Which occupied and virtual blocks of T1 and T2 matter: 10 electrons in 7 orbitals of the singlet [CH]ON with its O–N bond stretched to 2.65 Å

The singlet CH₃NO (SMILES [CH]ON), with its O–N bond stretched from 1.54 to 2.65 Å. Bond lengths in Å: C–O 1.21. We keep 10 electrons in 7 localized RHF/6-31G orbitals, and freeze the other 14. Filled in the mean field: 1 = sp(O), 2 = σ(O–N), 3 = π(C–O), 4 = sp(N), 5 = sp(C) − p(N). Empty: 6 = σ*(C–O–N), 7 = π*(C–O).

H = Σ h_pq E_pq + ½ Σ (pq|rs)(E_pq E_rs − δ_qr E_ps), where E_pq = a_p†a_q + b_p†b_q, and a and b annihilate up and down electrons. Our bounds are for this finite model, defined by these rounded integrals, with h_pq = h_qp, (pq|rs) = (qp|rs) = (rs|pq) and all others zero. Repulsion integrals under 8 were replaced by their mean field. All energies are in millihartree.
h11 = −5069, h22 = −4324, h33 = −4475, h44 = −3084, h55 = −3217, h66 = −3528, h77 = −3518, h12 = −120, h13 = −2, h14 = −11, h15 = −14, h16 = −47, h24 = −27, h25 = 251, h26 = −681, h34 = 5, h35 = 1, h37 = 611, h45 = −69, h46 = 98, h56 = 68
(11|11) = 904, (11|22) = 589, (11|33) = 638, (11|44) = 208, (11|55) = 276, (11|66) = 412, (11|77) = 447, (22|22) = 555, (22|33) = 517, (22|44) = 293, (22|55) = 291, (22|66) = 417, (22|77) = 394, (33|33) = 631, (33|44) = 189, (33|55) = 339, (33|66) = 385, (33|77) = 503, (44|44) = 768, (44|55) = 215, (44|66) = 385, (44|77) = 164, (55|55) = 498, (55|66) = 347, (55|77) = 452, (66|66) = 424, (66|77) = 358, (77|77) = 564
(12|12) = 73, (13|13) = 80, (16|16) = 38, (17|17) = 39, (23|23) = 25, (24|24) = 15, (25|25) = 35, (26|26) = 139, (27|27) = 9, (35|35) = 16, (36|36) = 11, (37|37) = 141, (45|45) = 12, (46|46) = 35, (56|56) = 116, (57|57) = 60, (67|67) = 15
(11|12) = −14, (11|25) = −62, (11|26) = 219, (11|37) = −200, (11|45) = 11, (11|46) = −18, (22|12) = 26, (22|16) = 20, (22|25) = −37, (22|26) = 141, (22|37) = −119, (22|45) = 11, (22|46) = −17, (22|56) = −28, (33|25) = −66, (33|26) = 161, (33|37) = −124, (33|45) = 9, (33|46) = −14, (33|56) = 34, (44|12) = 19, (44|16) = 11, (44|25) = 81, (44|26) = −114, (44|37) = −21, (44|56) = −136, (55|16) = −8, (55|25) = −43, (55|37) = 79, (55|56) = 119, (66|26) = 18, (66|37) = −37, (66|46) = −11, (66|56) = −19, (77|15) = −11, (77|25) = −63, (77|26) = 82, (77|37) = 29, (77|46) = −9, (77|56) = 99
(12|15) = −8, (12|16) = 51, (12|56) = −12, (13|17) = −54, (13|23) = 10, (16|56) = −11, (17|23) = −8, (17|57) = −12, (23|27) = −12, (23|36) = 12, (23|67) = −10, (24|45) = 13, (24|46) = −23, (25|26) = −50, (25|56) = −49, (26|37) = −78, (26|56) = 26, (27|36) = −9, (35|57) = 29, (35|67) = 11, (36|57) = 10, (37|56) = 50, (45|46) = −20, (57|67) = 19

We want the energy E of the lowest singlet to within 0.4, using only some blocks of the three-index conditions. A block takes each factor from one class of the mean field's orbitals: occupied (o), {1,2,3,4,5}; virtual (v), {6,7}. The variational 2-RDM (two-electron reduced density matrix) lower bound, or bootstrap, is a semidefinite program. Its unknowns are the one- and two-body moments (expectation values), and it minimizes ⟨H⟩ under conditions that the true state meets. The moments that it finds, the minimizer, need not be those of any state. They can be taken real, and averaged over spin rotations. We start with the sum rules ⟨N⟩ = 10, ⟨E_pq N⟩ = 10⟨E_pq⟩ and ⟨S²⟩ = 0, and with ⟨O†O⟩ ≥ 0 for every O that removes two electrons (the P condition), adds two (Q) or moves one (G). At each step we try further conditions, shortlist them, and from that list keep the cheapest that meets the target, or else the cheapest that gains at least nine tenths as much as the best. A new block can be a matrix of its own, or share one with other blocks, which adds the entries between them. If it joins the last matrix that we kept, we count only the rise in cost.

For orbital 1, say, α1 = a1†a1, β1 = b1†b1, α1′ = 1 − α1, n1 = E11, m1 = 2 − n1, S1 is its spin, and z1 and d1 project on zero and double occupation. A configuration lists the number of electrons in each orbital. The upper bound comes from a trial state, here the lowest singlet eigenvector, at −23377.559. Its main configurations, with their weights rounded down, are 2222200 86.8%, 2022220 2.8%, 2222020 1.8%, 2122120 1.6%, 2202202 1.5%, 2112211 1.4%. Numbers are computed in floating point unless they are called proved. Proved bounds are rounded outwards. Unproved energies and gains can be off by 1 in their last digit, as we round them so that they add up. Working uses the printed numbers, an expectation value given without working uses the unrounded moments, and a 0 may be a small number rounded.

Step 1. P, Q and G give −23386.174, which leaves a gap of 8.615. We show a few of the moments, rounded, in units of 10⁻⁴. We mostly pick ones that differ a lot from the trial state's, or that a test below depends on.
moment | meaning | trial state | minimizer
z5 | orbital 5 empty | 272 | 399
m3m5 | holes in π(C–O) times holes in orbital 5 | 242 | 571
m3n7 | holes in π(C–O) times electrons in π*(C–O) | 1087 | 1442
m5n7 | holes in orbital 5 times electrons in π*(C–O) | 456 | 1020
n6n7 | electrons in σ*(C–O–N) times electrons in π*(C–O) | 477 | 1198
S5·S6 | spin correlation of orbital 5 and σ*(C–O–N) | −87 | −114
E75² | a pair from orbital 5 to π*(C–O) | −1317 | −2047
Against the trial state, the minimizer changes the terms of H that move no electrons by +11.31. Among the others, it saves most on moving a pair from orbital 5 to π*(C–O) (−4.38), then a pair from orbital 5 to σ*(C–O–N) (−3.73), then a pair from π(C–O) to π*(C–O) (−3.59).
With K = n6 + n7 electrons excited, ⟨K(K − 1)⟩/⟨K⟩ would be 1 for double excitations alone. It is 1.10 in the trial state and 1.54 in the minimizer, whose excitations come in larger bunches.

To find the numbered tests, we scan thousands of simple three-index inequalities at the minimizer, and pick a few that it breaks, favouring short ones with a large estimated gain.

Erdahl's T2 condition is ⟨O†O + OO†⟩ ≥ 0 for any sum O of products of a creator followed by two annihilators. The three-body terms cancel.
(1) This tests the amplitude for moving two electrons from σ(O–N) and orbital 5 to σ*(C–O–N) with the T2 operators u = b5†a5a6, v = b3†a5a7 and w = b6†a2a5, writing (u,v) for ⟨u†v + vu†⟩.
(u,u) = ⟨α5β5′α6 + α5′β5α6′⟩ = ⟨½ m5 − z5 + ⅔ S5·S6⟩ = ½(1030) − 399 + ⅔(−114) = 40
(v,v) = ⟨β3′α5α7 + β3α5′α7′⟩ = ⟨½ m5 − ¼ m3m5 + ¼ m3n7 − ¼ m5n7 + ⅓ S3·S5 + ⅓ S3·S7 + ⅓ S5·S7⟩ = ½(1030) − ¼(571) + ¼(1442) − ¼(1020) + ⅓(−92) + ⅓(−232) + ⅓(103) ≈ 404
(w,w) = ⟨α2α5β6′ + α2′α5′β6⟩ = ⟨1 − ½ m2 − ½ m5 − ½ n6 + ¼ m2m5 + ¼ m2n6 + ¼ m5n6 + ⅓ S2·S5 + ⅓ S2·S6 + ⅓ S5·S6⟩ = 10000 − ½(1066) − ½(1030) − ½(1968) + ¼(464) + ¼(1995) + ¼(1891) + ⅓(−63) + ⅓(−99) + ⅓(−114) = 8963.5
(u,v) = ⟨−a7†b5†b3a6⟩ = ⟨−⅓ E53E76 − ⅙ E73E56⟩ = −⅓(−420) − ⅙(258) = 97
(u,w) = ⟨a6†b6†b5a2⟩ = ⟨½ E62E65⟩ = ½(−1617) = −808.5
(v,w) = ⟨a7†b6†b3a2⟩ = ⟨⅙ E62E73 + ⅓ E72E63⟩ = ⅙(2309) + ⅓(−549) ≈ 202
For O = 10u − 2v + w, (O,O) = 100(40) + 4(404) + 8963.5 − 40(97) + 20(−808.5) − 4(202) = −6278.5, which is impossible. The trial state gives 1513.

(2) This tests the amplitude for moving a pair from orbital 5 to π*(C–O) with the T2 operators u = E57a3, v = E67a3 and w = E75a3.
(u,u) = ⟨m3 − ½ m3m5 − ½ m3n7 + ½ m5n7 − 2 S5·S7⟩ = 876 − ½(571) − ½(1442) + ½(1020) − 2(103) = 173.5
(v,v) = ⟨n7 + ½ m3n6 − ½ m3n7 − ½ n6n7 − 2 S6·S7⟩ = 1108 + ½(705) − ½(1442) − ½(1198) − 2(−119) = 378.5
(w,w) = ⟨2 − m3 − m5 − n7 + ½ m3m5 + ½ m3n7 + ½ m5n7 − 2 S5·S7⟩ = 20000 − 876 − 1030 − 1108 + ½(571) + ½(1442) + ½(1020) − 2(103) = 18296.5
(u,v) = ⟨½ E65m3 + E75E67⟩ = ½(−167) + (−105) = −188.5
(u,w) = ⟨E75²⟩ = −2047
(v,w) = ⟨E75E76⟩ = −62
For O = 9u + 3v + w, (O,O) = 81(173.5) + 9(378.5) + 18296.5 + 54(−188.5) + 18(−2047) + 6(−62) = −11640.5, which is impossible. The trial state gives 12287.

T1 is like T2, but for products of three annihilators.
A condition's cost is its number of Lagrange multipliers: one for an equation or inequality, and r(r + 1)/2 for each spin block with r rows, which makes 3724 for P, Q and G. Its least eigenvalue is that of its matrix at the current minimizer, in the moments' units, with a row for each distinct product of operators. Its gain is the rise in the bound when we add it and solve again.
condition | cost | least eigenvalue | gain
T1 on ooo | 875 | 8699 | 0.000
T1 on oov | 1485 | −70 | 0.608
T1 on ovv | 225 | −32 | 0.127
T1 on vvv | 3 | 8875 | 0.000
T2 on o†oo | 9150 | −68 | 0.306
T2 on o†ov | 6325 | −99 | 1.252
T2 on o†vv | 225 | 8716 | 0.000
T2 on v†oo | 1485 | 8664 | 0.000
T2 on v†ov | 1030 | −38 | 0.268
T2 on v†vv | 39 | 103 | 0.000
We keep T2 on o†ov, and the gap falls to 7.363.

Step 2.
moment | meaning | trial state | minimizer
m3m5 | holes in π(C–O) times holes in orbital 5 | 242 | 529
m3n7 | holes in π(C–O) times electrons in π*(C–O) | 1087 | 1416
m5n7 | holes in orbital 5 times electrons in π*(C–O) | 456 | 915
n6n7 | electrons in σ*(C–O–N) times electrons in π*(C–O) | 477 | 1042
E75² | a pair from orbital 5 to π*(C–O) | −1317 | −1991
⟨K(K − 1)⟩/⟨K⟩ is 1.44, against 1.10 in the trial state.

(3) This tests the amplitude for moving a pair from orbital 5 to π*(C–O) with the T1 operators u = a3a7b7, v = a3a5b6 and w = a3a5b5.
(u,u) = ⟨α3α7β7 + α3′α7′β7′⟩ = ⟨½ m3 + d7 − ½ m3n7⟩ = 80
(v,v) = ⟨α3α5β6 + α3′α5′β6′⟩ = ⟨½ n6 + ¼ m3m5 − ¼ m3n6 − ¼ m5n6 + ⅓ S3·S5 − ⅓ S3·S6 − ⅓ S5·S6⟩ = 469
(w,w) = ⟨α3α5β5 + α3′α5′β5′⟩ = ⟨1 − ½ m3 − m5 + z5 + ½ m3m5⟩ = 9149
(u,v) = ⟨a7†b7†b6a5⟩ = ⟨½ E75E76⟩ = −40
(u,w) = ⟨a7†b7†b5a5⟩ = ⟨½ E75²⟩ = −996
(v,w) = ⟨b6†b5 − b6†b5α3′ − b6†b5α5′⟩ = ⟨½ E65 − ½ E65m5 − ⅓ E65m3 + ⅙ E63E35⟩ = −340
For O = 10u + 2v + w, (O,O) = 100(80) + 4(469) + 9149 + 40(−40) + 20(−996) + 4(−340) = −3855, which is impossible. The trial state gives 2702.

(4) This tests the amplitude for moving a pair from orbital 5 to π*(C–O) with the T2 operators u = b5†a3a7, v = b6†a3a7 and w = b7†a3a5.
(u,u) = ⟨α3β5′α7 + α3′β5α7′⟩ = ⟨½ m3 − ¼ m3m5 − ¼ m3n7 + ¼ m5n7 + ⅓ S3·S5 + ⅓ S3·S7 + ⅓ S5·S7⟩ = 87
(v,v) = ⟨α3β6′α7 + α3′β6α7′⟩ = ⟨½ n7 + ¼ m3n6 − ¼ m3n7 − ¼ n6n7 + ⅓ S3·S6 + ⅓ S3·S7 + ⅓ S6·S7⟩ = 2
(w,w) = ⟨α3α5β7′ + α3′α5′β7⟩ = ⟨1 − ½ m3 − ½ m5 − ½ n7 + ¼ m3m5 + ¼ m3n7 + ¼ m5n7 + ⅓ S3·S5 + ⅓ S3·S7 + ⅓ S5·S7⟩ = 9121
(u,v) = ⟨b6†b5α3′ − b6†b5α7⟩ = ⟨⅓ E65m3 − ⅓ E65n7 − ⅙ E63E35 − ⅙ E75E67⟩ = 41
(u,w) = ⟨−a7†b7†b5a5⟩ = ⟨−½ E75²⟩ = 996
(v,w) = ⟨−a7†b7†b6a5⟩ = ⟨−½ E75E76⟩ = 40
For O = 10u − 7v − w, (O,O) = 100(87) + 49(2) + 9121 − 140(41) − 20(996) + 14(40) = −7181, which is impossible. The trial state gives 3719.

From here on we list a block on its own only if its least eigenvalue is negative, and among the six lowest for single blocks. We try only a few shared matrices: up to five that add a block to the last matrix that we kept and, from step 3, up to two that pair new blocks of the other type, T1 or T2. Where there are more to choose from, we compare their least eigenvalues, and favour low ones. We solve with 14 conditions, and list 8.
condition | cost | least eigenvalue | gain
T1 on oov | 1485 | −9.0 | 0.028
T2 on o†oo | 9150 | −19 | 0.060
T2 on v†ov | 1030 | −10 | 0.014
T2 on o†ov and o†oo in one matrix | 24150 | −54 | 1.647
T2 on o†ov and o†vv in one matrix | 2475 | −12 | 0.170
T2 on o†ov and v†oo in one matrix | 7485 | −98 | 1.458
T2 on o†ov and v†ov in one matrix | 6030 | −49 | 1.601
T2 on o†ov and v†vv in one matrix | 939 | −5.0 | 0.054
The last addition has cut the gain of T1 on oov from 0.608 to 0.028. We keep T2 on o†ov and v†ov in one matrix, and the gap falls to 5.762.

Step 3.
moment | meaning | trial state | minimizer
n7 | electrons in π*(C–O) | 846 | 1073
m3n7 | holes in π(C–O) times electrons in π*(C–O) | 1087 | 1326
n6n7 | electrons in σ*(C–O–N) times electrons in π*(C–O) | 477 | 940
E75² | a pair from orbital 5 to π*(C–O) | −1317 | −1869
E62E73 | electrons from σ(O–N) to σ*(C–O–N) and from π(C–O) to π*(C–O) | 2211 | 2401
⟨K(K − 1)⟩/⟨K⟩ is 1.36, against 1.10 in the trial state.

(5) This tests the amplitude for moving a pair from orbital 5 to π*(C–O) with the T2 operators u = b5†a3a7, v = b2†a3a7 and w = b7†a3a5.
(u,u) = ⟨α3β5′α7 + α3′β5α7′⟩ = ⟨½ m3 − ¼ m3m5 − ¼ m3n7 + ¼ m5n7 + ⅓ S3·S5 + ⅓ S3·S7 + ⅓ S5·S7⟩ = 84
(v,v) = ⟨β2′α3α7 + β2α3′α7′⟩ = ⟨½ m3 − ¼ m2m3 + ¼ m2n7 − ¼ m3n7 + ⅓ S2·S3 + ⅓ S2·S7 + ⅓ S3·S7⟩ = 34
(w,w) = ⟨α3α5β7′ + α3′α5′β7⟩ = ⟨1 − ½ m3 − ½ m5 − ½ n7 + ¼ m3m5 + ¼ m3n7 + ¼ m5n7 + ⅓ S3·S5 + ⅓ S3·S7 + ⅓ S5·S7⟩ = 9087
(u,v) = ⟨b5†b2α3′ − b5†b2α7⟩ = ⟨⅓ E52m3 − ⅓ E52n7 − ⅙ E53E32 − ⅙ E72E57⟩ = 24
(u,w) = ⟨−a7†b7†b5a5⟩ = ⟨−½ E75²⟩ = 934
(v,w) = ⟨−a7†b7†b2a5⟩ = ⟨−½ E72E75⟩ = 25
For O = 10u − 4v − w, (O,O) = 100(84) + 16(34) + 9087 − 80(24) − 20(934) + 8(25) = −2369, which is impossible. The trial state gives 1103.

(6) This tests the amplitude for moving a pair from orbital 5 to π*(C–O) with the T1 operators u = a3a7b7 and v = a3a5b5.
(u,u) = ⟨α3α7β7 + α3′α7′β7′⟩ = ⟨½ m3 + d7 − ½ m3n7⟩ = ½(839) + 311 − ½(1326) = 67.5
(v,v) = ⟨α3α5β5 + α3′α5′β5′⟩ = ⟨1 − ½ m3 − m5 + z5 + ½ m3m5⟩ = 10000 − ½(839) − 990 + 341 + ½(422) = 9142.5
(u,v) = ⟨a7†b7†b5a5⟩ = ⟨½ E75²⟩ = ½(−1869) = −934.5
For O = 11u + v, (O,O) = 121(67.5) + 9142.5 + 22(−934.5) = −3249, which is impossible. The trial state gives 1913.

We solve with 14 conditions, and list 6.
condition | cost | least eigenvalue | gain
T2 on o†ov, v†ov and o†oo in one matrix | 30150 | −44 | 1.731
T2 on o†ov, v†ov and o†vv in one matrix | 3375 | −27 | 0.570
T2 on o†ov, v†ov and v†oo in one matrix | 9885 | −73 | 2.024
T2 on o†ov, v†ov and v†vv in one matrix | 1299 | −7.9 | 0.083
T1 on ooo and ovv in one matrix | 1950 | −85 | 1.065
T1 on oov and vvv in one matrix | 1588 | −25 | 0.095
We keep T2 on o†ov, v†ov and v†oo in one matrix, and the gap falls to 3.738.

Step 4.
moment | meaning | trial state | minimizer
n7 | electrons in π*(C–O) | 846 | 1000
n6n7 | electrons in σ*(C–O–N) times electrons in π*(C–O) | 477 | 659
S6·S7 | spin correlation of σ*(C–O–N) and π*(C–O) | −80 | −116
E73 | an electron from π(C–O) to π*(C–O) | 698 | 761
E62E73 | electrons from σ(O–N) to σ*(C–O–N) and from π(C–O) to π*(C–O) | 2211 | 2373
Against the trial state, the minimizer changes the terms of H that move no electrons by +8.19. Among the others, it saves most on moving an electron from π(C–O) to π*(C–O) (−2.59), then two electrons from σ(O–N) and π(C–O) to σ*(C–O–N) and π*(C–O) (−2.54), then a pair from π(C–O) to π*(C–O) (−1.99).

We solve with 12 conditions, and list 5.
condition | cost | least eigenvalue | gain
T2 on o†ov, v†ov, v†oo and o†oo in one matrix | 37400 | −29 | 1.981
T2 on o†ov, v†ov, v†oo and o†vv in one matrix | 4475 | −16 | 0.453
T2 on o†ov, v†ov, v†oo and v†vv in one matrix | 1739 | −28 | 0.865
T1 on ooo and ovv in one matrix | 1950 | −17 | 0.140
T1 on oov and ovv in one matrix | 2810 | 6.5 | 0.000
We keep T2 on o†ov, v†ov, v†oo and o†oo in one matrix, and the gap falls to 1.757.

Step 5.
moment | meaning | trial state | minimizer
n7 | electrons in π*(C–O) | 846 | 909
S2·S3 | spin correlation of σ(O–N) and π(C–O) | −21 | −32
S6·S7 | spin correlation of σ*(C–O–N) and π*(C–O) | −80 | −111
E73 | an electron from π(C–O) to π*(C–O) | 698 | 728
E62E73 | electrons from σ(O–N) to σ*(C–O–N) and from π(C–O) to π*(C–O) | 2211 | 2301

We solve with 10 conditions, and list 4.
condition | cost | least eigenvalue | gain
T2 on o†ov, v†ov, v†oo, o†oo and o†vv in one matrix | 7225 | −12 | 1.013
T2 on o†ov, v†ov, v†oo, o†oo and v†vv in one matrix | 2839 | −7.6 | 0.698
T1 on ooo and ovv in one matrix | 1950 | −3.9 | 0.010
T1 on oov and ovv in one matrix | 2810 | 8.4 | 0.000
We keep T2 on o†ov, v†ov, v†oo, o†oo and o†vv in one matrix, and the gap falls to 0.744.

Step 6.
moment | meaning | trial state | minimizer
m3 | holes in π(C–O) | 727 | 750
n7 | electrons in π*(C–O) | 846 | 881
S6·S7 | spin correlation of σ*(C–O–N) and π*(C–O) | −80 | −93
E73² | a pair from π(C–O) to π*(C–O) | −2494 | −2524
E62E73 | electrons from σ(O–N) to σ*(C–O–N) and from π(C–O) to π*(C–O) | 2211 | 2260

We solve with 8 conditions, and list 3.
condition | cost | least eigenvalue | gain
T2 on o†ov, v†ov, v†oo, o†oo, o†vv and v†vv in one matrix | 3009 | −5.6 | 0.276
T1 on ooo and ovv in one matrix | 1950 | 0.21 | 0.000
T1 on oov and ovv in one matrix | 2810 | 4.8 | 0.000
We keep T2 on o†ov, v†ov, v†oo, o†oo, o†vv and v†vv in one matrix, and the gap falls to 0.468.

In one more step we solve with 6 conditions, but find none that narrows the gap, so we stop.

T2′ extends T2 by letting each of its two squares add its own single annihilators, on any of the same orbitals, to O.
These six additions cost 69874, and fall short of the target. For comparison, P, Q and G would leave 4.590 with all of T1 at a cost of 6958, or 0.468 with all of T2′ at a cost of 74781.

For the conditions that we kept, the Lagrange multipliers write H as a constant plus terms with nonnegative expectation values (a sum-of-squares certificate, too long to print). Rounding them and the trial state, checking in exact arithmetic and rounding the result outwards proves −23378.028 ≤ E ≤ −23377.559.
Evaluating the certificate in the trial state shows where the remaining gap is, rounded so as to add up: 0.021 in Q and 0.447 in T2 on o†ov, v†ov, v†oo, o†oo, o†vv and v†vv in one matrix. The other conditions have under 0.001 each.